From DQ towards DQG, one inequality at a time: plumbane (PbH₄), (8e, 8o)

The model geometry is Td, with these bond lengths in Å: each Pb–H 1.76. H is the Coulomb Hamiltonian of 8 electrons in the 8 natural orbitals of a ¹A₁ CASSCF/def2-SVP (core potential on Pb) solution, with 9 inner orbitals (4 a₁, 1 a₂, 2 b₁, 2 b₂) kept full. This finite model is defined by its integrals in double precision, and its lower bounds say nothing about the continuum.

Orbitals (C2v labels; main atomic weights):
1 (a₁): σ(Pb–H); Pb 6s 61%, H 1s 37%
2 (a₁): σ(Pb–H); H 1s 58%, Pb 6p 40%
3 (b₁): σ(Pb–H1, Pb–H2); H1/H2 1s 58%, Pb 6p 40%
4 (b₂): σ(Pb–H3, Pb–H4); H3/H4 1s 58%, Pb 6p 40%
5 (a₁): σ*(Pb–H); H 1s 59%, Pb 6s 38%
6 (a₁): σ*(Pb–H); Pb 6p 55%, H 1s 40%
7 (b₁): σ*(Pb–H1, Pb–H2); Pb 6p 55%, H1/H2 1s 40%
8 (b₂): σ*(Pb–H3, Pb–H4); Pb 6p 55%, H3/H4 1s 40%

The determinant Φ with occupations |22220000⟩ lies at −194.0643 hartree. E is H's lowest singlet eigenvalue, in millihartree (mEh) from there, and −E will be called the correlation energy. Starting from the DQ lower bound, how much does each short violated inequality of type G buy?

Energy bounds are rounded outwards (lower ones down, upper ones up). The gaps and percentages that follow come from the printed numbers.

⟨H⟩ is linear in the one- and two-electron density matrices (the moments), so its minimum under conditions that every state obeys is a lower bound, here certified in interval arithmetic. The minimizing moments are called the optimum. With annihilators a, occupations n = a†a and their total N, ⟨B†B⟩ ≥ 0 for any linear combination B of monomials aa (D), a†a† (Q) or a†a (G). The moments are spin-invariant, and obey the sum rules ⟨X(N − 8)⟩ = ⟨XS_z⟩ = 0 for X = 1 or a†a.

Full CI (492 ¹A₁ functions) gives a state Ψ with the leading weights |22220000⟩ 0.937, |21121010⟩ 0.0064, |21211001⟩ 0.0064, |22202000⟩ 0.0038, |22022000⟩ 0.0038, |20222000⟩ 0.0038 and occupations 1.986, 1.962, 1.962, 1.962, 0.054, 0.025, 0.025, 0.025. Ψ proves E ≤ −68.13 and is numerically exact, so a lower bound's gap to that is its own slack. DQ gives E ≥ −130.2, a gap of 91% of the correlation energy, and DQG gives E ≥ −76.72 (13%, in 0.3 s). Each step below finds a few monomials that expose a violation in the last optimum, imposes the condition on all their combinations (a small block of its matrix), and minimizes again. Progress is given as a share of the way from DQ to DQG. Moments are uncertified, and those of the DQ optimum include the occupations 1.956, 1.957, 1.957, 1.957, 0.045, 0.043, 0.043, 0.043.

Step 1. The optimum violates G on orbitals 2 [σ(Pb–H)] and 3 [σ(Pb–H1, Pb–H2)]. Take B₁ = a†₂↑a₃↓ and B₂ = a†₃↑a₂↓.
rounded mean of | Ψ | DQ
B₁†B₁ = (1−n₂↑)n₃↓ = n₃↓ − n₂↑n₃↓ | 0.014 | −0.005
B₂†B₂ = n₂↓(1−n₃↑) = n₂↓ − n₂↓n₃↑ | 0.014 | −0.005
B₁†B₂ = a†₃↓a₂↑a†₃↑a₂↓ = −a†₃↑a†₃↓a₂↓a₂↑ | −0.007 | −0.014
The last column's −0.005 for B₁ is already impossible, and the cross term makes it worse. For B = B₁ + B₂, ⟨B†B⟩ = −0.005 − 0.005 − 2×0.014 = −0.038, against 0.014 in Ψ. Then E ≥ −128.2, up by 2.0, and 3.7% of the way.

Step 2. The optimum violates G on orbitals 2 [σ(Pb–H)] and 4 [σ(Pb–H3, Pb–H4)]. Take B₁ = a†₂↑a₄↑ and B₂ = a†₄↓a₂↓.
rounded mean of | Ψ | after step 1
B₁†B₁ = (1−n₂↑)n₄↑ = n₄↑ − n₂↑n₄↑ | 0.019 | −0.005
B₂†B₂ = n₂↓(1−n₄↓) = n₂↓ − n₂↓n₄↓ | 0.019 | −0.005
B₁†B₂ = a†₄↑a₂↑a†₄↓a₂↓ = a†₄↑a†₄↓a₂↓a₂↑ | 0.007 | 0.018
The last column's −0.005 for B₁ is already impossible, and the cross term makes it worse. For B = B₁ − B₂, ⟨B†B⟩ = −0.005 − 0.005 − 2×0.018 = −0.046, against 0.024 in Ψ. Then E ≥ −126.4, up by 1.8, and 7.1% of the way.

Step 3. The optimum violates G on orbitals 1, 2 [σ(Pb–H)] and 5, 6 [σ*(Pb–H)]. Take B₁ = a†₅↑a₁↑, B₂ = a†₂↑a₆↑ and B₃ = a†₂↓a₆↓.
rounded mean of | Ψ | after step 2
B₁†B₁ = n₁↑(1−n₅↑) = n₁↑ − n₁↑n₅↑ | 0.969 | 0.974
B₂†B₂ = (1−n₂↑)n₆↑ = n₆↑ − n₂↑n₆↑ | 0.004 | 0.019
B₃†B₃ = (1−n₂↓)n₆↓ = n₆↓ − n₂↓n₆↓ | 0.004 | 0.019
B₁†B₂ = a†₁↑a₅↑a†₂↑a₆↑ = a†₁↑a†₂↑a₆↑a₅↑ | −0.003 | −0.166
B₁†B₃ = a†₁↑a₅↑a†₂↓a₆↓ = a†₁↑a†₂↓a₆↓a₅↑ | −0.029 | −0.145
B₂†B₃ = a†₆↑a₂↑a†₂↓a₆↓ = −a†₂↓a†₆↑a₆↓a₂↑ | 0.000 | 0.000
For B = B₁ + 3B₂ + 3B₃, the last column gives ⟨B†B⟩ = 0.974 + 9×0.019 + 9×0.019 − 6×0.166 − 6×0.145 + 18×0.000 = −0.550, against 0.849 in Ψ. Then E ≥ −125.3, up by 1.1, and 9.2% of the way.

Step 4. The optimum violates G on orbital 3 [σ(Pb–H1, Pb–H2)]. For B = a†₃↑a₃↓, B†B = (1−n₃↑)n₃↓ = n₃↓ − n₃↑n₃↓ has the mean 0.007 in Ψ, but −0.012 in that optimum. Then E ≥ −123.9, up by 1.4, and 12% of the way.

Step 5. The optimum violates G on orbitals 7 [σ*(Pb–H1, Pb–H2)] and 8 [σ*(Pb–H3, Pb–H4)]. Take B₁ = a†₇↑a₈↑ and B₂ = a†₇↓a₈↓.
rounded mean of | Ψ | after step 4
B₁†B₁ = (1−n₇↑)n₈↑ = n₈↑ − n₇↑n₈↑ | 0.012 | −0.004
B₂†B₂ = (1−n₇↓)n₈↓ = n₈↓ − n₇↓n₈↓ | 0.012 | −0.004
B₁†B₂ = a†₈↑a₇↑a†₇↓a₈↓ = −a†₇↓a†₈↑a₈↓a₇↑ | 0.000 | −0.011
The last column's −0.004 for B₁ is already impossible, and the cross term makes it worse. For B = B₁ + B₂, ⟨B†B⟩ = −0.004 − 0.004 − 2×0.011 = −0.030, against 0.024 in Ψ. Then E ≥ −123.1, up by 0.8, and 13% of the way.

Step 6. The optimum violates G on orbitals 2 [σ(Pb–H)], 4 [σ(Pb–H3, Pb–H4)], 6 [σ*(Pb–H)] and 8 [σ*(Pb–H3, Pb–H4)]. Take B₁ = a†₆↑a₄↑, B₂ = a†₂↑a₈↑ and B₃ = a†₂↓a₈↓.
rounded mean of | Ψ | after step 5
B₁†B₁ = n₄↑(1−n₆↑) = n₄↑ − n₄↑n₆↑ | 0.972 | 0.971
B₂†B₂ = (1−n₂↑)n₈↑ = n₈↑ − n₂↑n₈↑ | 0.004 | 0.012
B₃†B₃ = (1−n₂↓)n₈↓ = n₈↓ − n₂↓n₈↓ | 0.004 | 0.012
B₁†B₂ = a†₄↑a₆↑a†₂↑a₈↑ = −a†₂↑a†₄↑a₈↑a₆↑ | 0.006 | 0.117
B₁†B₃ = a†₄↑a₆↑a†₂↓a₈↓ = −a†₂↓a†₄↑a₈↓a₆↑ | 0.033 | 0.128
B₂†B₃ = a†₈↑a₂↑a†₂↓a₈↓ = −a†₂↓a†₈↑a₈↓a₂↑ | 0.000 | −0.004
For B = B₁ − 3B₂ − 3B₃, the last column gives ⟨B†B⟩ = 0.971 + 9×0.012 + 9×0.012 − 6×0.117 − 6×0.128 − 18×0.004 = −0.355, against 0.810 in Ψ. Then E ≥ −122.3, up by 0.8, and 15% of the way.

Step 7. The optimum violates G on orbitals 2 [σ(Pb–H)], 3 [σ(Pb–H1, Pb–H2)], 6 [σ*(Pb–H)] and 7 [σ*(Pb–H1, Pb–H2)]. Take B₁ = a†₆↑a₃↑, B₂ = a†₂↑a₇↑ and B₃ = a†₂↓a₇↓.
rounded mean of | Ψ | after step 6
B₁†B₁ = n₃↑(1−n₆↑) = n₃↑ − n₃↑n₆↑ | 0.972 | 0.967
B₂†B₂ = (1−n₂↑)n₇↑ = n₇↑ − n₂↑n₇↑ | 0.004 | 0.011
B₃†B₃ = (1−n₂↓)n₇↓ = n₇↓ − n₂↓n₇↓ | 0.004 | 0.011
B₁†B₂ = a†₃↑a₆↑a†₂↑a₇↑ = −a†₂↑a†₃↑a₇↑a₆↑ | −0.006 | −0.124
B₁†B₃ = a†₃↑a₆↑a†₂↓a₇↓ = −a†₂↓a†₃↑a₇↓a₆↑ | −0.033 | −0.132
B₂†B₃ = a†₇↑a₂↑a†₂↓a₇↓ = −a†₂↓a†₇↑a₇↓a₂↑ | 0.000 | −0.004
For B = B₁ + 3B₂ + 3B₃, the last column gives ⟨B†B⟩ = 0.967 + 9×0.011 + 9×0.011 − 6×0.124 − 6×0.132 − 18×0.004 = −0.443, against 0.810 in Ψ. Then E ≥ −121.2, up by 1.1, and 17% of the way.

Step 8. The optimum violates G on orbitals 3 [σ(Pb–H1, Pb–H2)], 4 [σ(Pb–H3, Pb–H4)], 7 [σ*(Pb–H1, Pb–H2)] and 8 [σ*(Pb–H3, Pb–H4)]. Take B₁ = a†₈↑a₄↑, B₂ = a†₄↓a₈↓ and B₃ = a†₃↑a₇↑.
rounded mean of | Ψ | after step 7
B₁†B₁ = n₄↑(1−n₈↑) = n₄↑ − n₄↑n₈↑ | 0.976 | 0.967
B₂†B₂ = (1−n₄↓)n₈↓ = n₈↓ − n₄↓n₈↓ | 0.008 | 0.010
B₃†B₃ = (1−n₃↑)n₇↑ = n₇↑ − n₃↑n₇↑ | 0.008 | 0.010
B₁†B₂ = a†₄↑a₈↑a†₄↓a₈↓ = a†₄↑a†₄↓a₈↓a₈↑ | −0.062 | −0.125
B₁†B₃ = a†₄↑a₈↑a†₃↑a₇↑ = a†₃↑a†₄↑a₈↑a₇↑ | −0.006 | −0.123
B₂†B₃ = a†₈↓a₄↓a†₃↑a₇↑ = −a†₃↑a†₈↓a₇↑a₄↓ | 0.001 | −0.002
For B = B₁ + 3B₂ + 3B₃, the last column gives ⟨B†B⟩ = 0.967 + 9×0.010 + 9×0.010 − 6×0.125 − 6×0.123 − 18×0.002 = −0.377, against 0.730 in Ψ. Then E ≥ −119.4, up by 1.8, and 20% of the way.

Step 9. The optimum violates G on orbitals 6 [σ*(Pb–H)] and 8 [σ*(Pb–H3, Pb–H4)]. Take B₁ = a†₆↑a₈↓ and B₂ = a†₈↑a₆↓.
rounded mean of | Ψ | after step 8
B₁†B₁ = (1−n₆↑)n₈↓ = n₈↓ − n₆↑n₈↓ | 0.010 | 0.002
B₂†B₂ = n₆↓(1−n₈↑) = n₆↓ − n₆↓n₈↑ | 0.010 | 0.000
B₁†B₂ = a†₈↓a₆↑a†₈↑a₆↓ = −a†₈↑a†₈↓a₆↓a₆↑ | −0.003 | −0.013
In the last column B₂ has a mean square of about zero, which by Cauchy–Schwarz leaves no room for such a cross term. For B = B₁ + B₂, ⟨B†B⟩ = 0.002 + 0.000 − 2×0.013 = −0.024, against 0.014 in Ψ. Then E ≥ −118.8, up by 0.6, and 21% of the way.

Step 10. The optimum violates G on orbitals 6 [σ*(Pb–H)] and 7 [σ*(Pb–H1, Pb–H2)]. Take B₁ = a†₆↑a₇↓ and B₂ = a†₇↑a₆↓.
rounded mean of | Ψ | after step 9
B₁†B₁ = (1−n₆↑)n₇↓ = n₇↓ − n₆↑n₇↓ | 0.010 | 0.000
B₂†B₂ = n₆↓(1−n₇↑) = n₆↓ − n₆↓n₇↑ | 0.010 | −0.002
B₁†B₂ = a†₇↓a₆↑a†₇↑a₆↓ = −a†₇↑a†₇↓a₆↓a₆↑ | −0.003 | −0.012
The last column's −0.002 for B₂ is already impossible, and the cross term makes it worse. For B = B₁ + B₂, ⟨B†B⟩ = 0.000 − 0.002 − 2×0.012 = −0.026, against 0.014 in Ψ. Then E ≥ −118.3, up by 0.5, and 22% of the way.

Some later steps, taken in the same way:
step | type | the block's lowest eigenvalue | E ≥ | of the way | gap over −E
15 | G | −0.016 | −116.1 | 26% | 70%
20 | G | −0.0088 | −114.3 | 30% | 68%
30 | G | −0.011 | −110.2 | 37% | 62%
40 | G | −0.0029 | −108.7 | 40% | 60%

At step 10, withdrawing the block of step 1, 2, 3, 4, 5, 6, 7, 8, 9 or 10 would cost 2.1, 0.8, 1.0, 1.6, 0.6, 2.2, 2.2, 2.1, 0.8 or 0.5 mEh. After step 40, the whole matrix still has an eigenvalue of −0.12 in G.